Bounding H² instead of H: a compass model in a field on a star with three arms

Each site has a spin ½ with Pauli matrices X, Y, Z, and a string is a product of these. Enclose the lowest eigenvalue E₀ of
  (a) H = −Y₁Y₂ − X₁X₃ − Z₁Z₄ − Y₁ − Y₂ − 2Y₃ − Y₄
  (b) H = 2Y₁Y₂ + 2X₁X₃ + 2Z₁Z₄ − X₁ − X₂ − X₃ − X₄

Bounds are rounded outwards (lower ones down, upper ones up). Percentages come from the rounded numbers as printed.

(a) A sum Σ aP of mutually anticommuting strings squares to Σ a², so it is at least −√(Σ a²). Splitting the terms into such groups,
  −X₁X₃ − 2Y₃ ≥ −√(1 + 4) = −√5
  −Z₁Z₄ − Y₄ ≥ −√(1 + 1) = −√2
  −Y₁ − Y₂ − Y₁Y₂ ≥ −3 (term by term)
and E₀ ≥ −3 − √2 − √5 ≥ −6.6503.

In H², only commuting pairs leave cross terms:
  2(−Y₁Y₂)(−Y₁) = 2Y₂
  2(−Y₁Y₂)(−Y₂) = 2Y₁
  2(−Y₁Y₂)(−2Y₃) = 4Y₁Y₂Y₃
  2(−Y₁Y₂)(−Y₄) = 2Y₁Y₂Y₄
  2(−X₁X₃)(−Y₂) = 2X₁Y₂X₃
  2(−X₁X₃)(−Y₄) = 2X₁X₃Y₄
  2(−Z₁Z₄)(−Y₂) = 2Z₁Y₂Z₄
  2(−Z₁Z₄)(−2Y₃) = 4Z₁Y₃Z₄
  2(−Y₁)(−Y₂) = 2Y₁Y₂
  2(−Y₁)(−2Y₃) = 4Y₁Y₃
  2(−Y₁)(−Y₄) = 2Y₁Y₄
  2(−Y₂)(−2Y₃) = 4Y₂Y₃
  2(−Y₂)(−Y₄) = 2Y₂Y₄
  2(−2Y₃)(−Y₄) = 4Y₃Y₄
So H² = 10 + 2Y₂ + 2Y₁ + 4Y₁Y₂Y₃ + 2Y₁Y₂Y₄ + 2X₁Y₂X₃ + 2X₁X₃Y₄ + 2Z₁Y₂Z₄ + 4Z₁Y₃Z₄ + 2Y₁Y₂ + 4Y₁Y₃ + 2Y₁Y₄ + 4Y₂Y₃ + 2Y₂Y₄ + 4Y₃Y₄.

Grouping again,
  2X₁Y₂X₃ + 4Y₂Y₃ ≤ √(4 + 16) = 2√5
  4Y₁Y₂Y₃ + 2Z₁Y₂Z₄ ≤ √(16 + 4) = 2√5
  4Z₁Y₃Z₄ + 2X₁X₃Y₄ + 4Y₃Y₄ ≤ √(16 + 4 + 16) = 6
  2Y₁ + 2Y₂ + 2Y₁Y₂ + 4Y₁Y₃ + 2Y₁Y₄ + 2Y₂Y₄ + 2Y₁Y₂Y₄ ≤ 16 (term by term)
Thus H² ≤ 32 + 4√5 and E₀ ≥ −6.3988.

For an upper bound, start from the state with Y₁ = Y₂ = Y₃ = Y₄ = 1. With c = cos θ and s = sin θ, U = exp(iθG/2) has U†PU = cP + i·sPG if P anticommutes with G. Apply U in turn for
  G = Z₁X₄, c₁ = 24/25, s₁ = −7/25
  G = X₁Z₃, c₂ = 40/41, s₂ = 9/41
Only products of the fixed strings have nonzero means in the starting state, so ⟨Y₁Y₂⟩ = ⟨Y₁⟩ = c₁c₂ = 192/205, ⟨X₁X₃⟩ = s₂ = 9/41, ⟨Z₁Z₄⟩ = −s₁c₂ = 56/205, ⟨Y₂⟩ = 1, ⟨Y₃⟩ = c₂ = 40/41, ⟨Y₄⟩ = c₁ = 24/25. This gives ⟨H⟩ = −192/205 − 9/41 − 56/205 − 192/205 − 1 − 2·(40/41) − 24/25 = −6434/1025 ≤ −6.2770.

Hence −6.3988 ≤ E₀ ≤ −6.2770, a gap of 1.9% of the trial energy's depth below the spectrum's mean (at 0). Numerically (uncertified) E₀ ≈ −6.2802, so the lower bound has 97% of the slack.

(b) Grouping the terms,
  2Y₁Y₂ + 2X₁X₃ + 2Z₁Z₄ ≥ −√(4 + 4 + 4) = −2√3
  −X₁ − X₂ − X₃ − X₄ ≥ −4 (term by term)
and E₀ ≥ −4 − 2√3 ≥ −7.4642.

The cross terms are
  2(2Y₁Y₂)(−X₃) = −4Y₁Y₂X₃
  2(2Y₁Y₂)(−X₄) = −4Y₁Y₂X₄
  2(2X₁X₃)(−X₁) = −4X₃
  2(2X₁X₃)(−X₂) = −4X₁X₂X₃
  2(2X₁X₃)(−X₃) = −4X₁
  2(2X₁X₃)(−X₄) = −4X₁X₃X₄
  2(2Z₁Z₄)(−X₂) = −4Z₁X₂Z₄
  2(2Z₁Z₄)(−X₃) = −4Z₁X₃Z₄
  2(−X₁)(−X₂) = 2X₁X₂
  2(−X₁)(−X₃) = 2X₁X₃
  2(−X₁)(−X₄) = 2X₁X₄
  2(−X₂)(−X₃) = 2X₂X₃
  2(−X₂)(−X₄) = 2X₂X₄
  2(−X₃)(−X₄) = 2X₃X₄
So H² = 16 − 4Y₁Y₂X₃ − 4Y₁Y₂X₄ − 4X₃ − 4X₁X₂X₃ − 4X₁ − 4X₁X₃X₄ − 4Z₁X₂Z₄ − 4Z₁X₃Z₄ + 2X₁X₂ + 2X₁X₃ + 2X₁X₄ + 2X₂X₃ + 2X₂X₄ + 2X₃X₄. Shifting H cancels X₃ and X₁: (H − 2)² = 20 − 4Y₁Y₂X₃ − 4Y₁Y₂X₄ − 8Y₁Y₂ − 4X₁X₂X₃ − 4X₁X₃X₄ − 6X₁X₃ − 4Z₁X₂Z₄ − 4Z₁X₃Z₄ − 8Z₁Z₄ + 2X₁X₂ + 2X₁X₄ + 2X₂X₃ + 2X₂X₄ + 4X₂ + 2X₃X₄ + 4X₄.

Grouping again,
  4X₂ − 4Y₁Y₂X₃ ≤ √(16 + 16) = 4√2
  −8Y₁Y₂ − 6X₁X₃ − 8Z₁Z₄ ≤ √(64 + 36 + 64) = 2√41
  −4X₁X₂X₃ − 4Z₁X₂Z₄ ≤ √(16 + 16) = 4√2
  4X₄ − 4Z₁X₃Z₄ ≤ √(16 + 16) = 4√2
  −4Y₁Y₂X₄ − 4X₁X₃X₄ ≤ √(16 + 16) = 4√2
  2X₁X₂ + 2X₂X₃ + 2X₁X₄ + 2X₂X₄ + 2X₃X₄ ≤ 10 (term by term)
Thus (H − 2)² ≤ 30 + 16√2 + 2√41 and E₀ ≥ −6.0892.

For an upper bound, take these blocks side by side (unnormalized, with Z = 1 on ↑):
  |↑↑↑⟩ + 4|↑↑↓⟩ + 4|↑↓↑⟩ + 7|↑↓↓⟩ − 7|↓↑↑⟩ − 4|↓↑↓⟩ − 4|↓↓↑⟩ − |↓↓↓⟩ on sites 1, 2 and 4, with ⟨X₁⟩ = −23/41, ⟨X₂⟩ = ⟨X₄⟩ = 32/41, ⟨Y₁Y₂⟩ = ⟨Z₁Z₄⟩ = −24/41
  |↑⟩ + |↓⟩ on site 3, with ⟨X₃⟩ = 1
A term's mean is the product of its parts' means in the blocks. This gives ⟨H⟩ = 2·(−24/41) + 2·(−23/41) + 2·(−24/41) + 23/41 − 32/41 − 1 − 32/41 = −224/41 ≤ −5.4634.

Hence −6.0892 ≤ E₀ ≤ −5.4634, a gap of 11% of the trial energy's depth below the spectrum's mean (at 0). Numerically E₀ ≈ −5.4641, so the lower bound has over 99% of the slack.